⁸⁶Tc in the p3/2–f5/2–p1/2–g9/2 shell model with a Gaussian force

⁸⁶Tc is modelled as 15 protons and 15 neutrons outside an inert ⁵⁶Ni core, in the finite basis of the orbits 1p3/2, 0f5/2, 1p1/2 and 0g9/2 at ε = 0, 0.8, 1.1 and 3.5 MeV. They interact only through the force v exp(−r₁₂²/(0.6 b)²), for oscillator orbitals of length b, with v = −72, −48, −12 and 30 MeV in triplet-even, singlet-even, triplet-odd and singlet-odd states. Bound the ground-state energy E, the lowest of 1.6×10⁹ levels.

After allowing for any numerical error, bounds are rounded outwards (lower ones down, upper ones up). Gaps come from the printed numbers, and each set of other percentages is rounded to sum to 100%, counting any unlisted rest.

Some diagonal elements of the interaction V, in MeV:
p1/2–p1/2, J = 0, 1: −0.58, −0.96
p1/2–g9/2, J = 4, 5: −0.76, −0.43 (T = 0) and −0.06, −0.28 (T = 1)
g9/2–g9/2, J = 0…9: −1.32, −0.73, −0.46, −0.42, −0.24, −0.38, −0.17, −0.50, −0.12, −1.19
Between J = 0 pairs in p3/2, f5/2, p1/2, g9/2, V ≈ [−1.07, −0.44, −0.70, −0.58; −0.44, −1.16, −0.33, −0.96; −0.70, −0.33, −0.58, −0.39; −0.58, −0.96, −0.39, −1.32].

Average over all determinants of protons (p3/2)⁴ (f5/2)⁶ (p1/2)² (g9/2)³, neutrons (p3/2)⁴ (f5/2)⁶ (p1/2)² (g9/2)³. Pair counts times means of the unrounded V, isospin 0 then 1, are 10·(−1.11919) + 18·(−0.45377) for p3/2–p3/2, 24·(−0.65741) + 72·(−0.20873) for p3/2–f5/2, 8·(−1.36238) + 24·(−0.39262) for p3/2–p1/2, 12·(−0.58821) + 36·(−0.16690) for p3/2–g9/2, 21·(−0.90960) + 45·(−0.28803) for f5/2–f5/2, 12·(−0.66861) + 36·(−0.19274) for f5/2–p1/2, 18·(−0.82022) + 54·(−0.26834) for f5/2–g9/2, 3·(−0.95706) + 3·(−0.57606) for p1/2–p1/2, 6·(−0.57988) + 18·(−0.17881) for p1/2–g9/2 and 4.95·(−0.71756) + 10.05·(−0.22116) for g9/2–g9/2. With Σε = 35, this centroid gives E ≤ −141.90.

H is the sum over 435 pairs of V + (ε₁ + ε₂)/29, whose lowest eigenvalues, with their (J, T), are at least −2.986 (1⁺, 0), −2.723 (0⁺, 1), −2.019 (1⁺, 0) and −1.936 (2⁻, 0). So E ≥ 435·(−2.986) ≥ −1298.91.

Minimizing ⟨H⟩ over two-body density matrices that obey necessary conditions gives a lower bound. Coupled to good angular momentum, the matrix has 133 entries. D, Q and G require ⟨O†O⟩ ≥ 0 for O = aa, a†a† and a†a, and T1 and T2 require ⟨O†O + OO†⟩ ≥ 0 for a†a†a† and a†a†a, in blocks labelled by the rank, parity and isospin of O. Where a row's optimum clearly violates a block not yet imposed, one is named.
conditions | blocks, largest size | E ≥ | gap | violated eigenvalue | time
D | 26, 6 | −1298.86 | 43070% | G(0⁺, 1): −37 | 30 ms
DQ | 52, 6 | −338.01 | 7218% | G(0⁺, 1): −5.5 | 90 ms
DG | 58, 9 | −155.62 | 412% | Q(1⁺, 0): −0.37 | 0.1 s
DQG | 84, 9 | −152.27 | 287% | T2(5/2⁺, 1/2): −0.25 | 0.2 s
+T1 | 130, 34 | −152.07 | 279% | T2(5/2⁺, 1/2): −0.15 | 1 s
+T2 | 181, 102 | −148.99 | 165% | – | 14 s
From above, Hartree–Fock (0.4 s) gives −144.58. So −148.99 ≤ E ≤ −144.58 MeV, with the lower bound from the +T2 row, whose own certificate isn't printed. Gaps to that upper bound are shares of 2.68 MeV, the trial state's gain below the centroid, and include that state's own error.

In the trial state, the DQG certificate's squares make up its gap of 7.69 MeV (G 92%, Q 8%, D under 1%). Of its 32 G blocks, these matter most. Listed, from unrounded values, are the lowest eigenvalue at the DQ optimum, the MeV lost if the block is dropped, its squares' value in the trial state, and the main transitions in its leading square.
block | eigenvalue | loss | value | transitions
(0⁺, 1) | −5.49 | 21 | 0 | 33% g9/2→g9/2, 31% f5/2→f5/2, 26% p3/2→p3/2
(1⁺, 1) | −4.95 | 4.7 | 0.37 | 33% g9/2→g9/2, 17% f5/2→f5/2, 13% f5/2→p3/2
(1⁺, 0) | −4.75 | 2.6 | 0.46 | 43% f5/2→f5/2, 30% g9/2→g9/2, 23% p3/2→p3/2
(2⁻, 1) | −2.50 | 2.4 | 1.08 | 93% g9/2→f5/2, 7% f5/2→g9/2
(3⁺, 0) | −2.59 | 2.1 | 0.67 | 41% f5/2→f5/2, 36% g9/2→g9/2, 10% f5/2→p3/2
(3⁻, 0) | −2.68 | 1.5 | 0.75 | 72% g9/2→p3/2, 15% g9/2→f5/2, 10% p3/2→g9/2
(5⁺, 0) | −0.97 | 0.78 | 0.78 | 95% g9/2→g9/2, 5% f5/2→f5/2
(5⁻, 0) | −2.58 | 0.71 | 0.67 | 39% g9/2→p1/2, 24% g9/2→f5/2, 22% g9/2→p3/2

The orbits' occupations (uncertified), and the number of pairs in the fullest J = 0 isotriplet, with I the total spin:
optimum | p3/2 | f5/2 | p1/2 | g9/2 | pairs | ⟨I²⟩
DQ | 4.00 | 8.71 | 2.00 | 15.29 | 1.59 | −1761.2
DQG | 7.58 | 11.18 | 3.74 | 7.51 | 4.27 | 1.8
+T1 | 7.56 | 11.15 | 3.73 | 7.55 | 4.18 | 5.8
+T2 | 7.85 | 11.50 | 3.89 | 6.76 | 3.56 | 6.6
Hartree–Fock | 8.00 | 12.00 | 4.00 | 6.00 | 3.00 | 74.0

With ⟨H⟩ ≤ −144.58 added, the last rung proves that the lowest state has, on average, 6.19 to 8.00 nucleons in p3/2, 8.87 to 12.00 in f5/2, 2.24 to 4.00 in p1/2 and 5.99 to 9.92 in g9/2.